Ground-state bootstrap of two coupled Kerr oscillators with two-photon driving

Bosonic modes a and b have, with no cut-off on the number of quanta,
  H = a†²a² + (a†² + a²) + 2b†²b² − b†b + 2(b†² + b²) + (a†b + b†a).
Bound its lowest eigenvalue E₀ on both sides.

Bounds, including derived ones, are rounded outwards (lower ones down, upper ones up). Widths and growth factors come from the printed numbers, and keep two significant digits.

Means are taken in a ground state, averaged over (a, b) → (−a, −b) and complex conjugation, so they are real. The equations of motion are
  [a, H] = 2a†a² + 2a† + b
  [b, H] = 4b†b² + a + 4b† − b
Stationarity, ⟨[O, H]⟩ = 0, gives
  O = a²: 4⟨a†a³⟩ + 2⟨a²⟩ + 4⟨a†a⟩ + 2⟨ab⟩ + 2 = 0
  O = a†b: −2⟨a†b†a²⟩ + 4⟨b†²ab⟩ + ⟨a†a⟩ + 2⟨ab⟩ − ⟨b†a⟩ − ⟨b†b⟩ = 0
  O = ab: 2⟨a†a²b⟩ + 4⟨b†ab²⟩ + ⟨a²⟩ − ⟨ab⟩ + 6⟨b†a⟩ + ⟨b²⟩ = 0
  O = b²: 8⟨b†b³⟩ + 2⟨ab⟩ + 2⟨b²⟩ + 8⟨b†b⟩ + 4 = 0
No operator lowers the ground energy, so ⟨O†[H, O]⟩ ≥ 0:
  O = a: −2⟨a†²a²⟩ − 2⟨a²⟩ − ⟨b†a⟩ ≥ 0
  O = a†: 2⟨a†²a²⟩ + 2⟨a²⟩ + 4⟨a†a⟩ + ⟨b†a⟩ ≥ 0
  O = b: −4⟨b†²b²⟩ − ⟨b†a⟩ − 4⟨b²⟩ + ⟨b†b⟩ ≥ 0
  O = b†: 4⟨b†²b²⟩ + ⟨b†a⟩ + 4⟨b²⟩ + 7⟨b†b⟩ − 1 ≥ 0
  O = a†a: −4⟨a²⟩ − ⟨b†a⟩ ≥ 0
  O = a†b: 2⟨a†²b†a²b⟩ − 4⟨a†b†²ab²⟩ − ⟨a†b†a²⟩ + 2⟨b†a²b⟩ − 4⟨a†ab²⟩ + 5⟨a†b†ab⟩ + ⟨b†²ab⟩ − 4⟨b†²b²⟩ − ⟨b†a⟩ − 4⟨b²⟩ + ⟨b†b⟩ ≥ 0

By themselves, squares O†O with O above degree 2 add nothing, since their leading terms can't cancel. They count in the rows that impose both ⟨O†O⟩ ≥ 0 and ⟨O†[H, O]⟩ ≥ 0. The table has the least and greatest ⟨H⟩ that the constraints allow, for all O up to a degree, from exactly checked semidefinite duals. The width between them is relative to 0.204, the best upper bound's gain over the best coherent state, whose energy is about −6.75.

constraints | free moments | lower | upper | width | seconds
squares only | 25 | −7.083 | none | — | 0.04
both, degree 2 | 35 | −7.079 | −2.257 | 24 | 0.1
both, degree 3 | 76 | −6.991 | −6.325 | 3.3 | 0.7
both, degree 4 | 138 | −6.9536557 | −6.9456 | 0.039 | 7
both, degree 5 | 225 | −6.953653782 | −6.95322 | 0.0021 | 71

A trial state with 30 oscillator states a mode gives E₀ ≤ −6.953653781. With constraints left out at degree 4, each bound's distance from the opposite end of the best interval, [−6.953653782, −6.953653781], grows by the factor in brackets:

restriction | lower | upper
O above degree 2 only annihilates | −6.992 (×20000) | −5.851 (×140)
O above degree 2 has at most one creation operator | −6.95438 (×380) | −6.930 (×2.9)
no O above degree 2 mixes modes | −6.9569 (×1700) | −6.677 (×34)
⟨O†[H, O]⟩ ≥ 0 only to degree 3, stationarity kept | −6.9536557 (×1.0) | −6.9456 (×1.0)
⟨O†O⟩ only to degree 3 | −6.9611 (×3900) | −6.847 (×13)

With ⟨H⟩ at most the trial state's energy, the constraints bound other means, beside uncertified values.

mean of | certified at degree 4 | an optimum with squares only
a†a | [1.60441, 1.60443] | 1.62
b†b | [1.61223, 1.61225] | 1.65
a†²a² | [2.20780, 2.20782] | 2.15
a†² + a² | [−2.93562, −2.93560] | −2.90
a†b + b†a | [−3.16863, −3.16860] | −3.21
a†b† + ab | [3.11571, 3.11573] | 3.08
a†b†ab | [2.53639, 2.53640] | 2.53

The best coherent state, rounded to a = −1.2i and b = 1.2i, gives E₀ ≤ −6.739. The ratio ⟨a†²a²⟩/⟨a†a⟩² is in [0.8576, 0.8577], so the number distribution is narrower than Poisson's. The covariance of a†a and b†b is negative, in [−0.05036, −0.05027].